Building Bazley's bound for ¹A′, ³A′ and ³A″ in BeLiH⁶⁺ (isosceles triangle with apex angle 90°, R = 1 bohr)

Two electrons move in the continuum around fixed nuclei: Li and H are each a distance R from Be, at an angle of 90°, where R = 1. In atomic units Ĥ = h₁ + h₂ + 1/r₁₂, with h = −∇²/2 − 3/r_Li − 4/r_Be − 1/r_H. Energies omit the nuclear repulsion, 4/1 + 12/1 + 3/1.4142 ≈ 18.121. The point group is Cs, with Li at (0.64, 0, 0), Be at (−0.34, −0.20, 0) and H at (−0.54, 0.78, 0). In each of the sectors ¹A′ (totally symmetric), ³A′ and ³A″ (transforming like z), the levels are E₀ ≤ E₁ ≤ …, with each multiplet counted once. Which configurations carry the lower bound on E₀?

Bounds are rounded outwards (lower ones down, upper ones up). Gaps and percentages come from the printed numbers.

The states of h below −1.58 are counted by the eigenvalues above 1 of its Birman–Schwinger kernel. Expanding that in 1950 Sturmians, with a bound on the rest, shows that eigenvalue number 30 is at most 0.969, so there are only 29: 19×a′ + 10×a″. Gaussian orbitals |i⟩ approximate those, and 6×a′ + 2×a″ more, marked °, allow for correlation. Bounds on their residuals prove h ≥ Σ eᵢ|i⟩⟨i| − 1.58(1 − P), where P projects on all 37. These are the main ones used below, with their radius about the centre of charge, their mean inverse distance from each kind of centre (which shows where they sit) and their e:

orbital | √⟨r²⟩ | ⟨1/r_Li⟩ | ⟨1/r_Be⟩ | ⟨1/r_H⟩ | e
1a′ | 0.555 | 1.17 | 3.81 | 1.00 | −12.162
2a′ | 0.779 | 3.02 | 1.39 | 0.75 | −8.801
3a′ | 1.01 | 0.93 | 1.23 | 1.55 | −5.810
1a″ | 1.03 | 1.00 | 1.20 | 0.82 | −5.333
4a′ | 1.4 | 0.75 | 1.16 | 0.78 | −4.587
5a′ | 1.2 | 1.19 | 1.16 | 0.79 | −4.096
7a′ | 1.7 | 0.90 | 0.78 | 0.57 | −3.465
2a″ | 1.5 | 0.88 | 0.83 | 0.66 | −3.451
4a″ | 2.2 | 0.56 | 0.63 | 0.50 | −2.723
10a′ | 2.6 | 0.45 | 0.60 | 0.48 | −2.412
10a″ | 3.7 | 0.36 | 0.39 | 0.33 | −1.639
20a′° | 1.7 | 0.98 | 1.75 | 0.84 | −1.199
24a′° | 1.7 | 1.96 | 1.70 | 0.67 | −0.335
12a″° | 1.8 | 0.94 | 1.63 | 0.74 | −0.165

Without repulsion a configuration has its bare energy, the sum of its e. A state with an electron outside P is only known to lie above −12.162 − 1.58 = −13.742, a ceiling on every bound from these orbitals. Bazley's projection restores part of the repulsion: by Cauchy–Schwarz, 1/r₁₂ is at least the operator that is (Q r₁₂ Q)⁻¹ on a set Q of configurations and 0 elsewhere, so that replacement lowers every level. A bound is set either by an eigenvalue of the matrix inside Q or by something left outside. Q starts from the lowest configuration. Each later step adds the lowest one outside if that holds the bound down, and otherwise the one that gains most at that step. The first few give a certificate: with their bare energies D on a diagonal and a rounded matrix M ≥ Q r₁₂ Q, completing squares in D + M⁻¹ − x leaves as many negative ones as there are eigenvalues below x. That is done with the exact M⁻¹ and shown rounded, without terms under 0.0005, and rounding M and x can leave it a little below the table's row for the same configurations. The conclusions use each table's last row, and not these short certificates.

¹A′ has 25·26/2 (a′⊗a′) + 12·13/2 (a″⊗a″) = 403 configurations. From above, 256 correlated Gaussians give −22.1412, which leaves 2.1828 to recover from bare (1a′)².

added to Q | its bare energy | bound set by | E₀ ≥ | recovered
(1a′)² | −12.162 − 12.162 = −24.324 | Q's matrix | −22.617 | 78.2%
1a′ 2a′ | −12.162 − 8.801 = −20.963 | Q's matrix | −22.570 | 80.4%
1a′ 4a′ | −12.162 − 4.587 = −16.749 | Q's matrix | −22.532 | 82.1%
(2a′)² | −8.801 − 8.801 = −17.602 | Q's matrix | −22.519 | 82.7%
1a′ 20a′° | −12.162 − 1.199 = −13.361 | Q's matrix | −22.506 | 83.3%
1a′ 10a′ | −12.162 − 2.412 = −14.574 | Q's matrix | −22.485 | 84.2%
1a′ 24a′° | −12.162 − 0.335 = −12.497 | Q's matrix | −22.476 | 84.7%
all 403 |  | Q's matrix | −22.323 | 91.7%

For the first three, with x = −22.534:

rows of M | rows of M⁻¹, to four decimals | diagonal of D + M⁻¹ − x
0.586  −0.155  −0.138 | 1.8290  0.2952  0.1888 | 0.0390
−0.155  0.924  0.057 | 0.2952  1.1329  −0.0191 | 2.7039
−0.138  0.057  1.248 | 0.1888  −0.0191  0.8230 | 6.6080

The quadratic form is about 6.608(v₃ + 0.029v₁ − 0.003v₂)² + 2.704(v₂ + 0.109v₁)² + 0.0013v₁². Outside Q nothing is below 1a′ 3a′ at −17.972, so E₀ ≥ −22.534, against the table's −22.532.

³A′ has 25·24/2 (a′⊗a′) + 12·11/2 (a″⊗a″) = 366 configurations. From above, 256 correlated Gaussians give −19.9295, which leaves 1.0335 to recover from bare 1a′ 2a′.

added to Q | its bare energy | bound set by | E₀ ≥ | recovered
1a′ 2a′ | −12.162 − 8.801 = −20.963 | Q's matrix | −20.043 | 89.0%
2a′ 5a′ | −8.801 − 4.096 = −12.897 | Q's matrix | −20.033 | 90.0%
2a′ 4a′ | −8.801 − 4.587 = −13.388 | Q's matrix | −20.025 | 90.8%
1a′ 7a′ | −12.162 − 3.465 = −15.627 | Q's matrix | −20.019 | 91.3%
2a′ 20a′° | −8.801 − 1.199 = −10.000 | Q's matrix | −20.013 | 91.9%
2a′ 10a′ | −8.801 − 2.412 = −11.213 | Q's matrix | −20.007 | 92.5%
1a′ 24a′° | −12.162 − 0.335 = −12.497 | Q's matrix | −20.002 | 93.0%
all 366 |  | Q's matrix | −19.961 | 97.0%

For the first three, with x = −20.027:

rows of M | rows of M⁻¹, to four decimals | diagonal of D + M⁻¹ − x
1.087  −0.129  −0.134 | 0.9392  0.0844  0.0745 | 0.0032
−0.129  1.370  0.075 | 0.0844  0.7394  −0.0275 | 7.8694
−0.134  0.075  1.604 | 0.0745  −0.0275  0.6310 | 7.2700

The quadratic form is about 7.869(v₂ + 0.011v₁ − 0.003v₃)² + 7.270(v₃ + 0.010v₁)² + 0.0015v₁². Outside Q nothing is below 1a′ 3a′ at −17.972, so E₀ ≥ −20.027, against the table's −20.025.

³A″ has 25·12 (a′⊗a″) = 300 configurations. From above, 256 correlated Gaussians give −16.4686, which leaves 1.0264 to recover from bare 1a′ 1a″.

added to Q | its bare energy | bound set by | E₀ ≥ | recovered
1a′ 1a″ | −12.162 − 5.333 = −17.495 | Q's matrix | −16.598 | 87.4%
1a′ 4a″ | −12.162 − 2.723 = −14.885 | Q's matrix | −16.577 | 89.4%
1a′ 12a″° | −12.162 − 0.165 = −12.327 | Q's matrix | −16.569 | 90.2%
1a′ 10a″ | −12.162 − 1.639 = −13.801 | Q's matrix | −16.557 | 91.4%
1a″ 4a′ | −5.333 − 4.587 = −9.920 | Q's matrix | −16.549 | 92.2%
1a′ 2a″ | −12.162 − 3.451 = −15.613 | Q's matrix | −16.545 | 92.6%
2a′ 2a″ | −8.801 − 3.451 = −12.252 | Q's matrix | −16.541 | 92.9%
all 300 |  | Q's matrix | −16.501 | 96.8%

For the first three, with x = −16.57:

rows of M | rows of M⁻¹, to four decimals | diagonal of D + M⁻¹ − x
1.115  −0.259  −0.101 | 0.9350  0.1286  0.0918 | 0.0100
−0.259  2.087  −0.285 | 0.1286  0.5103  0.1109 | 2.1953
−0.101  −0.285  1.428 | 0.0918  0.1109  0.7289 | 4.9719

The quadratic form is about 4.972(v₃ + 0.018v₁ + 0.022v₂)² + 2.193(v₂ + 0.058v₁)² + 0.0010v₁². Outside Q nothing is below 1a′ 2a″ at −15.613, so E₀ ≥ −16.57, against the table's −16.569.

Taking out of the full Q every configuration with an orbital of one symmetry lowers the bounds by:

orbitals | ¹A′ | ³A′ | ³A″
a′ | 2.001 (to bare (1a′)²) | 1.002 (to bare 1a′ 2a′) | 0.994 (to bare 1a′ 1a″)
a″ | 0.025 | 0.003 | 0.994 (to bare 1a′ 1a″)

The full bounds took 28 s. In the vector that attains each (uncertified), the slack comes from the projected repulsion and from replacing h by e. Those two parts reach from the unrounded bound up to that vector's own true energy, and so need not add up to the gap to the Gaussians' upper bound. That gap is also given relative to the ionization energy (the ion's ground energy, from a separate trial function, less this level's upper bound: −12.150 + 22.141 = 9.991 for ¹A′, −12.150 + 19.929 = 7.779 for ³A′, −12.150 + 16.468 = 4.318 for ³A″).

sector | leading weights | true − projected repulsion | ⟨h₁ + h₂⟩ − bare | gap
¹A′ | (1a′)² 0.974, 1a′ 2a′ 0.019, 1a′ 4a′ 0.0021 | 2.0572 − 1.8826 = 0.1746 | 0.0277 | 0.1818 (1.8%)
³A′ | 1a′ 2a′ 0.998 | 1.0004 − 0.9891 = 0.0113 | 0.0213 | 0.0315 (0.40%)
³A″ | 1a′ 1a″ 0.988, 1a′ 4a″ 0.0057, 1a′ 2a″ 0.0029 | 0.9791 − 0.9589 = 0.0202 | 0.0160 | 0.0324 (0.75%)